A moment hierarchy for spins 1 on a polyhedron of 8 quadrilaterals and 8 pentagons

All 22 sites have spin s = 1. H = Σ J Sᵢ·Sⱼ over 36 bonds:
J = 1 on the path 1–2–…–22, 1–8, 1–11, 2–7, 3–15, 4–7, 5–16, 6–9, 10–16, 10–21, 11–15, 12–22, 13–19, 14–18, 17–20, 19–22
It has 3.1×10¹⁰ states and 16 site symmetries. Enclose its ground-state energy E₀.

Bounds are rounded outwards (lower ones down, upper ones up). Gaps and percentages come from the printed bounds.

Luttinger–Tisza. As a matrix, J + diag(μ) ⪰ 0 for μ = 2.57 on {1,3,5,9,12,14,17,21}, 2.87 on {2,4,6,8,13,18,20,22}, 4.01 on {7,19} and 2.79 on {10,11,15,16}. Then H + ½Σ μSᵢ² is a sum of squares, and E₀ ≥ −½Σ μ s(s+1) = −½(8×2.57×2 + 8×2.87×2 + 2×4.01×2 + 4×2.79×2) ≥ −62.700. With s² instead, unentangled states have ⟨H⟩ ≥ −31.350.

Or split H into solvable pieces and their symmetry images, and add up the minima. S(A) sums the spins on the sites A:
  0.5 S₇·S(2,4,6,8) ≥ −0.5×1×(4 + 1) = −2.5; likewise S₁₉·S(13,18,20,22)
  0.5 S₁₀·S(9,11,16,21) ≥ −0.5×1×(4 + 1) = −2.5; likewise S₁₁·S(1,10,12,15), S₁₅·S(3,11,14,16) and S₁₆·S(5,10,15,17)
  0.5 S₁·S(2,8,11) ≥ −0.5×1×(3 + 1) = −2 [8 images]
  0.5 S₂·S(1,3,7) ≥ −0.5×1×(3 + 1) = −2 [8 images]
Pairs in several pieces get their full J: 2×0.5 = 1 on 1–2, 1–11, 2–7, 10–11 (and pairs equivalent by symmetry). So E₀ ≥ −2×2.5 − 4×2.5 − 8×2 − 8×2 = −47. Luttinger–Tisza's optimum would make 0.5 S₇·S(2,4,6,8) ≈ −4.0, below its minimum.

Singlets on 1–8, 2–7, 3–15, 4–5, 6–9, 10–16, 11–12, 13–14, 17–18, 19–22, 20–21 give E₀ ≤ −11×2 = −22.

Matrix-product states of spin 0 keeping 10, 30, 100 and 300 multiplets (18 s) certify E₀ ≤ −39.394, −39.876, −39.921 and −39.921. From below, minimize ⟨H⟩ over moments that obey ⟨O†O⟩ ≥ 0 for O in a growing span of operators, and two commutator conditions that any ground state meets. Quadratics are Sᵢ·Sⱼ, Sᵢ×Sⱼ and the symmetric traceless tensors SᵢᵃSⱼᵇ (also with i = j). Gaps are relative to the best trial energy, −39.921:
  the identity and the 22 spins, which is Luttinger–Tisza with the best μ (27 moments, <0.1 s): E₀ ≥ −62.547, gap 57%
  + quadratics on the 36 bonds (246 moments, 0.2 s): E₀ ≥ −42.005, gap 5.2%
  + quadratics on 102 pairs within distance 2 (1005 moments, 2 s): E₀ ≥ −41.610, gap 4.2%
  + quadratics on all 231 pairs (1922 moments, 13 s): E₀ ≥ −41.134, gap 3.0%
  + ⟨[H, Sᵢ·Sⱼ×Sₖ]⟩ = 0 (1922 moments, 14 s): E₀ ≥ −41.057, gap 2.8%
  + ⟨[O†, [H, O]]⟩ ≥ 0 (1922 moments, 32 s): E₀ ≥ −40.861, gap 2.4%
So −1.8574 ≤ E₀/22 ≤ −1.8145. Entanglement gains at least −31.35 + 39.921 = 8.571, and the enclosure's width, 0.94, is 11% of that.

The quadratics gain 21.413 in reaching −41.134. That bound falls to −42.834 (8% of the gain lost) without Sᵢ·Sⱼ, falls to −49.856 (41% of the gain lost) without Sᵢ×Sⱼ and falls to −41.177 (under 1% of the gain lost) without the tensors.

Uncertified mean ⟨Sᵢ·Sⱼ⟩ in the last relaxation (trial state in brackets), for 96 of the 231 pairs:
  distance 1: −1.248 (−1.232) on 16 pairs like 1–2, −0.921 (−0.863) on 8 pairs like 1–11, −1.201 (−1.195) on 8 pairs like 2–7, −0.979 (−0.937) on 4 pairs like 10–11
  distance 2: 0.625 (0.660) on 8 pairs like 1–3, 0.851 (0.860) on 8 pairs like 1–7, 0.076 (0.012) on 16 pairs like 1–10
  distance 3: −0.750 (−0.793) on 16 pairs like 1–4
  distance 4: 0.732 (0.768) on 4 pairs like 1–5
  distance 5: −0.466 (−0.564) on 8 pairs like 2–19
The pieces' gap of 18% arises as the trial state's unrounded correlations give 0.5 S₇·S(2,4,6,8) ≈ −2.39 against −2.5, 0.5 S₁₀·S(9,11,16,21) ≈ −1.80 against −2.5, 0.5 S₁·S(2,8,11) ≈ −1.66 against −2 and 0.5 S₂·S(1,3,7) ≈ −1.83 against −2.

With ⟨H⟩ at most the trial energy, quadratics and commutators certify that in any ground state ⟨Sᵢ·Sⱼ⟩, averaged over the 8 pairs like 1–11, is in [−1.265, −0.514], out of [−2, 1]. Likewise S(S+1) ≤ 7.1, so the total spin is at most 2.